Ground-state positivity for ten Pauli strings on five qubits

Each site has a spin ½ with Pauli matrices X, Y, Z, and a string is a product of these. Without a trial state, bound ⟨O⟩ from below in every ground state, for
  H = 2X₃ + Z₄ − 3Z₂Z₅ + X₄Z₅ + 3Z₁Z₃Z₄ − 3X₁Z₃Y₄ − X₂X₃Y₄ − 3Y₂Y₃Y₄ − 2Y₂X₃Z₅ + 3X₃Z₄Z₅
    O = −Z₁Z₃Z₄

Lower bounds are rounded down. Percentages come from the rounded numbers as printed.

No operator A can lower a ground state's energy E₀, so ⟨A†[H, A]⟩ = ⟨A†(H − E₀)A⟩ ≥ 0. Write Re for the Hermitian part. Squares have nonnegative means in any state. Take
  A₁ = 3X₁ − iY₁Z₃Z₄
    [H, A₁] = −4Y₁Y₃Z₄ − 2Y₁Z₃Y₄Z₅ + 18iY₁Z₃Z₄ − 6X₁ + 4Y₁Y₂Y₃Z₄Z₅ − 6Y₁Y₃Z₅
    Re(A₁†[H, A₁]) = −36 − 4X₃ − 2X₄Z₅ − 60Z₁Z₃Z₄ + 4Y₂X₃Z₅ − 6X₃Z₄Z₅
  A₂ = 3Z₁Z₃Z₄ + iZ₁Z₃Y₄Z₅ + 3iZ₁Y₃Z₅
    A₂†A₂ = 19 + 6X₄Z₅ + 18X₃Z₄Z₅
Let W = 3Re(A₁†[H, A₁]) + A₂†A₂, and compare it with O term by term:
operator | coefficient in W | in 180·O
Z₁Z₃Z₄ | 3·(−60) = −180 | −180
X₃ | 3·(−4) = −12 | 0
X₄Z₅ | 3·(−2) + 6 = 0 | 0
Y₂X₃Z₅ | 3·4 = 12 | 0
X₃Z₄Z₅ | 3·(−6) + 18 = 0 | 0
1 | 3·(−36) + 19 = −89 | 0
So 180·O = W + 89 + 12X₃ − 12Y₂X₃Z₅. As ⟨W⟩ ≥ 0 and no string's mean exceeds 1 in size, ⟨O⟩ ≥ (89 − 12 − 12)/180 = 13/36 ≥ 0.3611.

Numerically (uncertified) the mean is 0.611, of which the bound proves 59%.